Density-matrix bounds for singlet TiH⁺ as its bond stretches, (4e, 7o)

The bond length is set to r = 1.4, 1.68, 2, 2.4 and 2.9 Å. At each point H is the Coulomb Hamiltonian of 4 electrons in the 7 natural orbitals of a ¹B₁ CASSCF/def2-TZVP solution, with 9 inner orbitals (5 a₁, 2 b₁, 2 b₂) kept full. This finite model is defined by its integrals in double precision, and its lower bounds say nothing about the continuum.

Orbitals at 1.68 Å (C2v labels; main atomic weights; outer means beyond the valence shells):
1 (a₁): σ; H 1s 70%, Ti 3d 16%
2 (a₁): Ti 3d
3 (b₁): Ti 3dπ
4 (a₂): Ti 3dδ
5 (b₂): Ti 3dπ
6 (a₁): σ*; Ti 4s 39%, H 1s 27%, non-valence 14%
7 (a₁): outer σ

E(r) is H's lowest singlet eigenvalue, in millihartree (mEh) from −848.654 hartree. The correlation energy will mean its depth below Φ, the closed-shell determinant of these orbitals with most weight in that state (or the lowest, where none has any). How do the lower bounds hold up along this path, and what do they prove about its shape?

Energy bounds are rounded outwards (lower ones down, upper ones up). The gaps and percentages that follow come from the printed numbers.

⟨H⟩ is linear in the one- and two-electron density matrices (the moments), so its minimum under conditions that every state obeys is a lower bound, here certified in interval arithmetic. The minimizing moments are called the optimum. With annihilators a, occupations n = a†a and their total N, ⟨B†B⟩ ≥ 0 for any linear combination B of monomials aa (D), a†a† (Q) or a†a (G). For aaa (T1) or a†aa (T2), the three-electron terms cancel in ⟨B†B + BB†⟩ ≥ 0. The moments are spin-invariant, and obey the sum rules ⟨X(N − 4)⟩ = ⟨XS_z⟩ = 0 for X = 1 or a†a.

Full CI gives the trial state Ψ (¹B₁), which is numerically exact, so the gaps below are the lower bounds' own slack.
r | natural occupations | weight of Φ | correlation energy | E ≤
1.4 Å | 1.96 0.64 0.64 0.36 0.36 0.03 0.01 | < 0.01 | 61.6 | −24.248
1.68 Å | 1.96 0.61 0.61 0.39 0.39 0.03 0.01 | < 0.01 | 58.0 | −58.313
2 Å | 1.94 0.61 0.61 0.39 0.39 0.06 0.01 | < 0.01 | 62.2 | −52.136
2.4 Å | 1.87 0.62 0.62 0.38 0.38 0.13 0.00 | < 0.01 | 75.5 | −25.584
2.9 Å | 1.65 0.64 0.64 0.37 0.37 0.35 0.00 | < 0.01 | 107 | 2.116
At every point, Φ is a poor reference. It may lie well above the Hartree–Fock determinant, which would make the relative gaps there look smaller.

Lower bounds, with each gap as a share of the correlation energy:
r | DQ | DQG | DQG+T1 | DQG+T1+T2
1.4 Å | −61.7 (61%) | −26.64 (3.9%) | −26.186 (3.1%) | −24.348 (0.16%)
1.68 Å | −78.22 (34%) | −59.920 (2.8%) | −59.578 (2.2%) | −58.367 (0.093%)
2 Å | −97.6 (73%) | −53.835 (2.7%) | −53.381 (2.0%) | −52.180 (0.071%)
2.4 Å | −213.7 (249%) | −28.45 (3.8%) | −27.389 (2.4%) | −25.636 (0.069%)
2.9 Å | −268 (252%) | −6.66 (8.2%) | −2.62 (4.4%) | 1.947 (0.16%)
mean seconds | 0.09 | 0.2 | 0.3 | 1.3

Next is the DQG optimum, uncertified. An eigenvalue is the least value of a condition's mean square over B with coefficients of norm 1 (– if above −10⁻⁵). At 2.9 Å another singlet is so close that the optimum may resemble a mixture of states.
r | DQG gap | largest difference from Ψ's occupations | T1 eigenvalue | T2 eigenvalue | gap closed by T1
1.4 Å | 2.392 | 0.018 | −0.0020 | −0.012 | 19%
1.68 Å | 1.607 | 0.019 | −0.0018 | −0.013 | 21%
2 Å | 1.699 | 0.015 | −0.0046 | −0.020 | 27%
2.4 Å | 2.866 | 0.041 | −0.0093 | −0.037 | 37%
2.9 Å | 8.776 | 0.27 | −0.042 | −0.12 | 46%

At 1.68 Å, Ψ has the leading weights |2110000⟩ 0.594, |2001100⟩ 0.384, |0110020⟩ 0.010 (digits are occupations of that point's natural orbitals, in order). The DQG optimum violates T2, for example on orbitals 1 [σ], 2 [Ti 3d], 3 [Ti 3dπ] and 6 [σ*]. Take B₁ = a†₃↓a₂↑a₁↓ and B₂ = a†₃↓a₆↑a₁↓ (braces are anticommutators).
rounded mean of | Ψ | DQG
{B₁†, B₁} = n₁↓n₂↑(1−n₃↓) + (1−n₁↓)(1−n₂↑)n₃↓ = n₃↓ + n₁↓n₂↑ − n₁↓n₃↓ − n₂↑n₃↓ | 0.001 | 0.002
{B₂†, B₂} = n₁↓(1−n₃↓)n₆↑ + (1−n₁↓)n₃↓(1−n₆↑) | 0.002 | 0.002
{B₁†, B₂} = [n₁↓(1−n₃↓) − (1−n₁↓)n₃↓]a†₂↑a₆↑ = (n₁↓ − n₃↓)a†₂↑a₆↑ | 0.000 | −0.007
In the last column the cross term's size exceeds the Cauchy–Schwarz limit √(0.002×0.002) = 0.002. For B = B₁ + B₂, ⟨B†B + BB†⟩ = 0.002 + 0.002 − 2×0.007 = −0.010, against 0.003 in Ψ. Alone, this 2×2 block gives E ≥ −59.882, closing 2.4% of the gap.

That optimum also violates T1, for example on orbitals 1 [σ], 5 [Ti 3dπ] and 6 [σ*]. Take B₁ = a₆↑a₅↓a₁↑ and B₂ = a₆↓a₅↑a₁↑.
rounded mean of | Ψ | DQG
{B₁†, B₁} = n₁↑n₅↓n₆↑ + (1−n₁↑)(1−n₅↓)(1−n₆↑) = 1 − n₁↑ − n₅↓ − n₆↑ + n₁↑n₅↓ + n₁↑n₆↑ + n₅↓n₆↑ | 0.0032 | 0.0035
{B₂†, B₂} = n₁↑n₅↑n₆↓ + (1−n₁↑)(1−n₅↑)(1−n₆↓) | 0.0033 | 0.0011
{B₁†, B₂} = [n₁↑ + (1−n₁↑)]a†₅↓a†₆↑a₆↓a₅↑ = a†₅↓a†₆↑a₆↓a₅↑ | 0.0000 | 0.0028
In the last column the cross term's size exceeds the Cauchy–Schwarz limit √(0.0035×0.0011) = 0.0020. For B = B₁ − B₂, ⟨B†B + BB†⟩ = 0.0035 + 0.0011 − 2×0.0028 = −0.0010, against 0.0065 in Ψ. Alone, this 2×2 block gives E ≥ −59.918, closing 0.1% of the gap.

At 2.9 Å, where the DQG gap is largest in mEh, Ψ has the leading weights |2110000⟩ 0.522, |2001100⟩ 0.301, |0110020⟩ 0.109. The DQG optimum violates T1, for example on orbitals 1 [σ] and 6 [σ*]. For B = a₆↑a₁↓a₁↑, {B†, B} = n₁↑n₁↓n₆↑ + (1−n₁↑)(1−n₁↓)(1−n₆↑) = 1 − n₁↑ − n₁↓ − n₆↑ + n₁↑n₁↓ + n₁↑n₆↑ + n₁↓n₆↑ has the mean 0.002 in Ψ, but −0.023 in that optimum. Alone, this inequality gives E ≥ −5.91, closing 8.5% of the gap.

That optimum also violates T2, for example on orbitals 1 [σ], 2 [Ti 3dπ], 3 [Ti 3d] and 6 [σ*]. Take B₁ = a†₂↓a₆↑a₁↑ and B₂ = a†₂↓a₃↑a₁↑.
rounded mean of | Ψ | DQG
{B₁†, B₁} = n₁↑(1−n₂↓)n₆↑ + (1−n₁↑)n₂↓(1−n₆↑) = n₂↓ − n₁↑n₂↓ + n₁↑n₆↑ − n₂↓n₆↑ | 0.001 | 0.018
{B₂†, B₂} = n₁↑(1−n₂↓)n₃↑ + (1−n₁↑)n₂↓(1−n₃↑) | 0.000 | −0.004
{B₁†, B₂} = [n₁↑(1−n₂↓) − (1−n₁↑)n₂↓]a†₆↑a₃↑ = (n₁↑ − n₂↓)a†₆↑a₃↑ | 0.000 | 0.054
The last column's −0.004 for B₂ is already impossible, and the cross term makes it worse. For B = B₁ − B₂, ⟨B†B + BB†⟩ = 0.018 − 0.004 − 2×0.054 = −0.094, against 0.001 in Ψ. Alone, this 2×2 block gives E ≥ −6.28, closing 4.3% of the gap.

One point's lower bound and another's upper bound enclose E(2.9 Å) − E(1.68 Å), which the trial energies put at 60.429.
conditions | at least | at most | width over that
DQG | −6.66 − (−58.313) = 51.653 | 2.116 − (−59.920) = 62.036 | 17%
DQG+T1 | −2.62 − (−58.313) = 55.693 | 2.116 − (−59.578) = 61.694 | 9.9%
DQG+T1+T2 | 1.947 − (−58.313) = 60.26 | 2.116 − (−58.367) = 60.483 | 0.37%
DQG proves that 1.68 Å is the lowest of these points in this orbital space, whereas DQ cannot rule out 1.4 Å, 2 Å, 2.4 Å or 2.9 Å.